The best order of 5 unequal parallel dipoles in a linear harmonic trap

5 classical particles move on the x axis: 2 of kind A (moment q = 1, trap energy 0.5x²) and 3 of kind B (moment q = 2, trap energy 2x²). A pair at distance r adds qq′/r³. Find the order in the ground state, and enclose its energy E₀.

Bounds, including the cost of other orders, are rounded outwards (lower ones down, upper ones up), and the closest rival's energy down and its slack up. Percentages come from the printed bounds.

Clusters first. Write each trap energy as kx²/2. The k total 14, so Lagrange's identity bounds the trap energy below by Σ_pairs kk′r²/28, and each pair can be minimized alone.
pair | number | energy | best r | minimum
AA | 1 | (1/28)r² + 1/r³ | 2.112 | 0.2655
AB | 6 | (1/7)r² + 2/r³ | 1.838 | 0.8047
BB | 3 | (4/7)r² + 4/r³ | 1.6 | 2.4394
So E₀ ≥ 12.41. The sum of a triple's three such pair energies has the minimum (certified as below) ABA 2.078 (×3), ABB 4.744 (×6), BBB 9.663 (×1). Each pair lies in 3 triples, and dividing the total by 3 gives E₀ ≥ 14.78. The 5 clusters of 4, divided by 3, give 16.98.

In a fixed order each pair energy is convex in x′ − x, so it lies above its tangent at trial positions, a constant force 3qq′/r⁴. The particles then decouple. With G the net force on one from the others, minimizing kx²/2 − Gx gives E ≥ E_trial − Σ (kx − G)²/(2k) for that whole order. Take ABBBA at −2.45, −1.17, 0, 1.17, 2.45. For each later particle, a row gives the distance, the pair energy and the force on that particle.
A₁ | 1.28, 0.95367, 2.2352 | 2.45, 0.136, 0.1665 | 3.62, 0.04216, 0.0349 | 4.9, 0.0085, 0.0052
B₂ | 1.17, 2.49748, 6.4038 | 2.34, 0.31219, 0.4002 | 3.62, 0.04216, 0.0349
B₃ | 1.17, 2.49748, 6.4038 | 2.45, 0.136, 0.1665
B₄ | 1.28, 0.95367, 2.2352
particle | G | kx | slack
A₁ | −2.4418 | −2.45 | 3.4×10⁻⁵
B₂ | −4.6037 | −4.68 | 0.00073
B₃ | 0 | 0 | 0
B₄ | 4.6037 | 4.68 | 0.00073
A₅ | 2.4418 | 2.45 | 3.4×10⁻⁵
The rows' pair energies sum to 1.14033 + 2.85183 + 2.63348 + 0.95367, and the trap adds 11.47810. The minimum for ABBBA is therefore in [19.0558, 19.0575].

trial for ABBBA | lower | upper | gap/E₀
equal spacing 1.2 from −2.4, matched to the equilibrium | 18.0 | 19.2 | 6.3%
equilibrium rounded to 0.1 | 18.0 | 19.2 | 6.3%
equilibrium rounded to 0.01 | 19.0558 | 19.0575 | 0.0089%
equilibrium rounded to 0.001 | 19.057141 | 19.057168 | 0.00014%
Measured from the final upper bound, the cluster bounds leave 35%, 22% and 11%.

The closest rival, AABBB, taken at −2.9, −1.86, −0.76, 0.38, 1.58, has the unbalanced forces −0.017, 0.045, −0.081, 0.088, −0.075, so it can't go below its energy less its slack, 20.600 − 0.004 = 20.596. Certifying all 6 orders (up to reflection) at their equilibria, in interval arithmetic, took under 0.01 s.
rank | order | spacings | E, at least
1 | ABBBA | 1.28, 1.17, 1.17, 1.28 | 19.057165
2 | AABBB | 1.04, 1.10, 1.14, 1.20 | 20.59
3 | ABBAB | 1.27, 1.14, 0.97, 0.99 | 22.53
4 | ABABB | 1.25, 0.96, 0.95, 1.18 | 22.90
5 | BABAB | 0.97, 0.95, 0.95, 0.97 | 26.21
6 | BAABB | 0.95, 0.79, 0.92, 1.16 | 26.92
The first equilibrium's energy is at most 19.057166. So 19.057165 ≤ E₀ ≤ 19.057166, and the ground state is ABBBA. Any inequivalent order costs at least 1.5 more, about 7.9% of E₀.